Quantum bond vibrations in a C₁₈H₁₄ skeleton with one four-membered ring and two six-membered rings

In a Su–Schrieffer–Heeger model without Coulomb terms, 18 π electrons in all, each of spin ½, move on 18 carbon atoms, bonded along 1–2–3–4–5–6–7–8–9–10–11–12–13–14–15–16–5, 6–13, 8–11, 15–17–18. The one-electron matrix h has −t on each of the 20 bonds, and each t is the coordinate of its own untruncated oscillator, with the potential (t − 1)²/κ and the quantum ω. In units of an unstrained bond's hopping, κ = 0.8 and ω = 0.05. Enclose the ground energy E, counted from the free oscillators' zero-point energy.

Bounds are rounded outwards (lower ones down, upper ones up), and both terms of a bond's energy are rounded so as to lower it. The tables' gaps come from the printed numbers.

At t = 1, det(x + h) = (x − 1)(x + 1)(x¹⁶ − 19x¹⁴ + 141x¹² − 522x¹⁰ + 1018x⁸ − 1007x⁶ + 444x⁴ − 76x² + 4). The occupied Hückel levels are −2.492, −2.147, −1.764, −1.551, −1.356, −1.000, −0.726, −0.450, −0.309, which before rounding give −23.588. A Lewis structure that doubles 1–2, 3–4, 5–16, 6–13, 7–8, 9–10, 11–12, 14–15, 17–18, at t = 1.8, gives E ≤ −9·2.8 = −25.2.

At any geometry the electrons' energy is at least −tr|X|, with X = h − μ, and tr|X| ≤ tr(A + XA⁻¹X)/2 for every matrix A > 0. That is quadratic in the t's, so H lies above a set of softened harmonic oscillators. For μ = 0 and a diagonal A, each atom adds −A/2. A bond gains −ct², with c the mean of 1/A on its two atoms, and its ground energy is −c/(1 − κc) + (ω/2)(√(1 − κc) − 1).
A = 2.3, as in McClelland's bound, gives E ≥ −18·1.15 − 20(0.6667 + 0.0049) = −34.132. Better, take A = 1.7 on the two atoms with one bond, 2.2 on the ten atoms with two bonds and 2.6 on the six atoms with three bonds:
two bonds of type 1–2: c = 195/374, 1 − κc = 109/187, energy −0.8945 − 0.006
three bonds of type 2–2: c = 5/11, 1 − κc = 7/11, energy −0.7143 − 0.0051
twelve bonds of type 2–3: c = 60/143, 1 − κc = 95/143, energy −0.6316 − 0.0047
three bonds of type 3–3: c = 5/13, 1 − κc = 9/13, energy −0.5556 − 0.0042
So E ≥ −(2·1.7 + 10·2.2 + 6·2.6)/2 − 2·0.9005 − 3·0.7194 − 12·0.6363 − 3·0.5598 = −33.7742.

From above, relaxing the bonds to t = 1 + κp, with p the bond order, moves the levels to −3.59, −3.07, −2.63, −2.26, −2.01, −1.58, −1.29, −0.88, −0.76, at an elastic cost of 6.333. From the unrounded levels, that determinant gives E ≤ −29.797, and mixing in states with one phonon and one electron–hole pair gives E ≤ −29.831 (20 ms). The unrounded levels' HOMO–LUMO gap goes from 0.617 to 1.519. The tables give upper minus lower bound relative to the upper bound's gain over Hückel, here 6.243. The choice A = |X|, with μ at the Fermi level, makes the inequality exact at one geometry. At the relaxed one its diagonal is 1.61, 2.10, 1.95, 1.95, 2.27, 2.23, 1.96, 2.15, 1.85, 1.84, 2.17, 1.94, 2.31, 1.88, 2.30, 1.90, 2.07, 1.65. The first two rows are worked above, and each later bound is a separate certificate with a full matrix A.
A | E ≥ | gap
a number | −34.132 | 69%
by number of bonds | −33.7742 | 63%
|X| with every t ≈ 1.47 | no bound: the oscillators are unstable | undefined
|X| at the relaxed geometry | −29.950 | 1.9%
optimized (7 ms) | −29.949 | 1.9%

At the relaxed geometry the comparison potential touches the true one and is convex, so for classical nuclei that geometry is the global minimum (to 10⁻⁶ in energy). The optimized A leaves frequencies of 0.44 to 0.85 times ω. Against the determinant it loses 0.152, 0.58% of that in the potential's minimum and 99.42% in zero-point energy, while the phonon admixture gains 0.034. Uncertified:
bonds | Hückel p | relaxed t | mean t in the lower bound
1–2 | 0.87 | 1.74 | 1.74
2–3 | 0.48 | 1.30 | 1.30
3–4 | 0.79 | 1.69 | 1.68
4–5 | 0.46 | 1.30 | 1.30
5–6 | 0.53 | 1.43 | 1.42
5–16 | 0.62 | 1.53 | 1.53
6–7 | 0.50 | 1.37 | 1.38
6–13 | 0.53 | 1.45 | 1.45
7–8 | 0.75 | 1.64 | 1.63
8–9 | 0.30 | 1.17 | 1.18
8–11 | 0.45 | 1.35 | 1.34
9–10 | 0.83 | 1.74 | 1.72
10–11 | 0.29 | 1.17 | 1.17
11–12 | 0.77 | 1.65 | 1.64
12–13 | 0.47 | 1.36 | 1.36
13–14 | 0.61 | 1.48 | 1.47
14–15 | 0.61 | 1.53 | 1.52
15–16 | 0.60 | 1.48 | 1.47
15–17 | 0.41 | 1.26 | 1.27
17–18 | 0.91 | 1.75 | 1.75

one change | range of relaxed t | E ≥, relaxed A | E ≥, optimized A | E ≤ | gap
ω = 0.03 | as above | −29.889 | −29.889 | −29.818 | 1.1%
ω = 0.3 | as above | −30.709 | −30.679 | −29.978 | 11%
ω = 0.5 | as above | −31.317 | −31.238 | −30.076 | 18%
ω = 1 | as above | −32.835 | −32.553 | −30.273 | 34%
κ = 0.1 | 1.03 to 1.09 | −24.376 | −24.376 | −24.355 | 2.7%
κ = 0.2 | 1.05 to 1.18 | −25.165 | −25.165 | −25.126 | 2.5%
κ = 0.3 | 1.08 to 1.28 | −25.957 | −25.956 | −25.901 | 2.4%
κ = 1.2 | 1.22 to 2.14 | −33.185 | −33.184 | −33.030 | 1.6%
κ = 1.5 | 1.26 to 2.44 | −35.633 | −35.631 | −35.454 | 1.5%